Bounds on the lowest ²B₂ and ⁴B₂ levels of CH₂⁵⁺ (isosceles triangle with apex angle 120°, R = 0.6 bohr)

Three electrons move in the continuum around fixed nuclei: H(1) and H(2) are each a distance R from C, at an angle of 120°, where R = 0.6. In atomic units Ĥ = h₁ + h₂ + h₃ + 1/r₁₂ + 1/r₁₃ + 1/r₂₃, with h = −∇²/2 − 1/r_H(1) − 6/r_C − 1/r_H(2). Energies omit the nuclear repulsion, 2·6/0.6 + 1/1.039 ≈ 20.962. The point group is C2v, with H(1) at (0, 0.52, −0.23), C at (0, 0, 0.07) and H(2) at (0, −0.52, −0.23). In each of the sectors ²B₂ (transforming like y) and ⁴B₂, the levels are E₀ ≤ E₁ ≤ …, with each multiplet counted once. Enclose E₀.

Bounds are rounded outwards (lower ones and ρ down, upper ones up). Percentage gaps come from the printed numbers.

The simplest bound unites the centres. With the hydrogen-like g_A = −∇²/2 − 8/r_A, h = (1/8)g_H(1) + (3/4)g_C + (1/8)g_H(2), so dropping the repulsion and filling each g's shells gives at least −72 for doublets (1s² 2s) and −48 for quartets (1s 2s 2p). The states of h below −1.63 are counted by the eigenvalues above 1 of its Birman–Schwinger kernel. Expanding that in 1950 Sturmians, with a bound on the rest, shows that eigenvalue number 31 is at most 0.896, so there are only 30: 13×a₁ + 7×b₂ + 7×b₁ + 3×a₂. Gaussian orbitals |i⟩ approximate those, and 3×b₁ + 6×a₁ + 3×b₂ + a₂ more allow for correlation. Bounds on their residuals prove h ≥ Σ eᵢ|i⟩⟨i| − 1.63(1 − P), where P projects on all 43. These are the main ones used below, with their radius about the centre of charge, their mean inverse distance from each kind of centre (which shows where they sit) and their e:

orbital | √⟨r²⟩ | ⟨1/r_H(1)⟩ | ⟨1/r_C⟩ | e
1a₁ | 0.295 | 1.68 | 6.00 | −21.343
1b₂ | 0.751 | 1.78 | 1.73 | −7.722
2a₁ | 0.785 | 1.62 | 1.81 | −7.500
1b₁ | 0.797 | 1.23 | 1.68 | −6.860
3a₁ | 0.95 | 1.04 | 1.67 | −6.478
4a₁ | 1.4 | 0.99 | 0.90 | −3.692
2b₂ | 1.4 | 0.95 | 0.92 | −3.644
1a₂ | 1.4 | 0.86 | 0.86 | −3.521
5a₁ | 1.5 | 0.79 | 0.86 | −3.438
3b₂ | 1.8 | 0.79 | 0.81 | −3.421
4b₂ | 2.6 | 0.53 | 0.51 | −2.040

Without repulsion a configuration has its bare energy, the sum of its e. Bazley's projection restores part of the repulsion: by Cauchy–Schwarz, 1/r₁₂ is at least the operator that is (Q r₁₂ Q)⁻¹ on a set Q of orbital pairs and 0 elsewhere. One use of it is to split Ĥ into pairs, as half the sum of hᵢ + hⱼ + 2/rᵢⱼ. Each term is then above −26.228 (³B₂) as a triplet and −36.175 (¹A₁) as a singlet. That gives (3/4)(−26.228 − 36.175) ≥ −46.803 for doublets, which have on average 3/2 pairs of each kind, and (3/2)(−26.228) ≥ −39.342 for quartets, whose three pairs are all triplets. With the three projected repulsions kept together, a state with an electron outside P is only known to lie above the other two electrons' bound plus that electron's −1.63. That is a ceiling on the bounds, at −39.334 − 1.63 = −40.964 for doublets and −27.600 − 1.63 = −29.230 for quartets. With all pairs in Q, the sectors with the lowest bounds are:

sector | lowest configuration | bare | configurations | E₀ ≥
²B₂ | (1a₁)² 1b₂ | −21.343 − 21.343 − 7.722 = −50.408 | 6620 | −44.153
²A₁ | (1a₁)² 2a₁ | −21.343 − 21.343 − 7.500 = −50.186 | 7184 | −44.095
²B₁ | (1a₁)² 1b₁ | −21.343 − 21.343 − 6.860 = −49.546 | 6620 | −43.427
²A₂ | (1a₁)² 1a₂ | −21.343 − 21.343 − 3.521 = −46.207 | 6064 | −41.351
⁴B₂ | 1a₁ 1b₂ 2a₁ | −21.343 − 7.722 − 7.500 = −36.565 | 3100 | −32.784
⁴A₂ | 1a₁ 1b₂ 1b₁ | −21.343 − 7.722 − 6.860 = −35.925 | 2948 | −32.042
⁴B₁ | 1a₁ 2a₁ 1b₁ | −21.343 − 7.500 − 6.860 = −35.703 | 3100 | −31.987
⁴A₁ | 1a₁ 2a₁ 3a₁ | −21.343 − 7.500 − 6.478 = −35.321 | 3193 | −31.855

The next bare energies in ²B₂ are (1a₁)² 2b₂ at −46.330, (1a₁)² 3b₂ at −46.107 and (1a₁)² 4b₂ at −44.726. The next bare energies in ⁴B₂ are 1a₁ 1b₂ 3a₁ at −35.543, 1a₁ 1b₂ 4a₁ at −32.757 and 1a₁ 1b₂ 5a₁ at −32.503. With Q limited to pairs of the lowest orbitals (44 s in all), the ceiling and the first two levels' bounds are:

orbitals | ²B₂ ceiling | E₀ ≥ | E₁ ≥ | ⁴B₂ ceiling | E₀ ≥ | E₁ ≥
2 | −41.561 | −45.019 | −43.576 | −30.474 | −35.277 | −34.255
3 | −41.506 | −44.958 | −43.521 | −29.834 | −34.249 | −33.124
4 | −41.501 | −44.953 | −43.516 | −29.452 | −34.249 | −33.124
6 | −41.447 | −44.885 | −43.462 | −29.389 | −33.122 | −32.249
9 | −41.444 | −44.874 | −43.236 | −29.386 | −33.101 | −32.237
13 | −41.430 | −44.802 | −41.941 | −29.348 | −33.031 | −32.187
30 | −41.402 | −44.753 | −41.894 | −29.333 | −32.998 | −32.120
36 | −41.301 | −44.568 | −41.748 | −29.282 | −32.885 | −32.009
43 | −40.964 | −44.153 | −41.403 | −29.230 | −32.784 | −31.914

For a normalized ψ of K symmetrized correlated Gaussians, λ = ⟨Ĥ⟩ is an upper bound and r = (Ĥ − λ)ψ is the residual. If λ < ρ ≤ E₁, then (Ĥ − E₀)(Ĥ − ρ) ≥ 0, which gives Temple's E₀ ≥ λ − ‖r‖²/(ρ − λ). Even with half its kinetic energy, h is certified to stay above −41. So with T the electrons' kinetic energy and any s > 0, Ĥ + c ≥ (T + s)/2 for c = 123 + s/2. Dividing the product by Ĥ + c discounts the residual's short wavelengths, and gives the weighted bound E₀ ≥ λ − μ(ρ + c)/(ρ − λ) for a certified μ ≥ 2⟨r|(T + s)⁻¹|r⟩. Both norms are rounded up far enough to cover the rounding of λ.

²B₂ has ρ = −41.41, s = 50 and c = 148:

K | λ | ‖r‖² | μ | Temple's bound | weighted bound | seconds
2 | −42.810 | 630 | 1.54 | −492.9 | −160.059 | 0.2
4 | −43.441 | 435 | 0.621 | −257.7 | −76.033 | 0.4
8 | −43.732 | 233 | 0.188 | −144.1 | −52.363 | 1
16 | −43.817 | 151 | 0.0636 | −106.6 | −46.634 | 2.4
32 | −43.850 | 87.9 | 0.0173 | −79.9 | −44.606 | 5.9
64 | −43.857 | 45.4 | 0.00372 | −62.5 | −44.020 | 25
128 | −43.8590 | 22.2 | 0.000809 | −52.93 | −43.8943 | 86

In the last row ρ − λ = 2.4490, so the weighted bound subtracts 0.000809·106.59/2.4490 ≤ 0.0353.

⁴B₂ has ρ = −31.92, s = 50 and c = 148:

K | λ | ‖r‖² | μ | Temple's bound | weighted bound | seconds
2 | −31.718 | 410 | 1.10 | no bound | no bound | 0.2
4 | −32.226 | 300 | 0.424 | −1012.7 | −193.069 | 0.5
8 | −32.530 | 180 | 0.224 | −327.7 | −75.157 | 1.1
16 | −32.667 | 140 | 0.0940 | −220.1 | −47.275 | 3.2
32 | −32.720 | 92.8 | 0.0304 | −148.8 | −37.132 | 8.5
64 | −32.735 | 47.2 | 0.00906 | −90.7 | −34.026 | 26
128 | −32.739 | 30.1 | 0.00222 | −69.5 | −33.054 | 90

In the last row ρ − λ = 0.819, so the weighted bound subtracts 0.00222·116.08/0.819 ≤ 0.315.

Here are the lower bounds together. In brackets is each one's gap to the best upper bound, relative to the ionization energy (the ion's ground energy, from a separate trial function, less this level's upper bound: −39.081 + 43.859 = 4.778 for ²B₂) and the mean electron repulsion (3.573 for ⁴B₂).

method | ²B₂ | ⁴B₂
united centres | −72 (589%) | −48 (427%)
bare | −50.408 (137%) | −36.565 (107%)
pairs | −46.803 (62%) | −39.342 (185%)
Bazley, 43 orbitals | −44.153 (6.2%) | −32.784 (1.3%)
Temple | −52.93 (190%) | −69.5 (1029%)
weighted | −43.8943 (0.74%) | −33.054 (8.8%)
E₀ ∈ | [−43.8943, −43.8590] | [−32.784, −32.739]

⁴B₂ − ²B₂ is in [11.0750, 11.1553], and the first row whose bound on ⁴B₂ proves that order is "bare". Adding at least 20.962 for the centres puts ²B₂ above −22.933, at least 9.914 above separated ground-state C⁴⁺ + H + H⁺ (at most −(6 − 5/16)² − 1/2 ≤ −32.847, by a screened 1s² trial function). Adding at least 20.962 for the centres puts ⁴B₂ above −11.822, at least 7.178 above separated ground-state C⁵⁺ + H + H (−18 − 1/2 − 1/2 = −19). With only ²A₁ ≥ −44.095 from Bazley's projection, this does not prove ²B₂ to be the lowest doublet. The lowest quartet is ⁴B₂, as the same methods give ⁴A₂ ≥ −32.042, ⁴B₁ ≥ −31.987 and ⁴A₁ ≥ −31.855. The last trial functions have these means, which are not bounds (Σ runs over the electrons or their pairs, and equivalent centres are averaged):

state | kinetic energy | r₁₂ | Σ1/rᵢⱼ | Σ1/r_H(1) | Σ1/r_C
²B₂ | 36.563 | 0.733 | 6.125 | 4.954 | 12.773
⁴B₂ | 28.011 | 1.03 | 3.573 | 4.830 | 9.110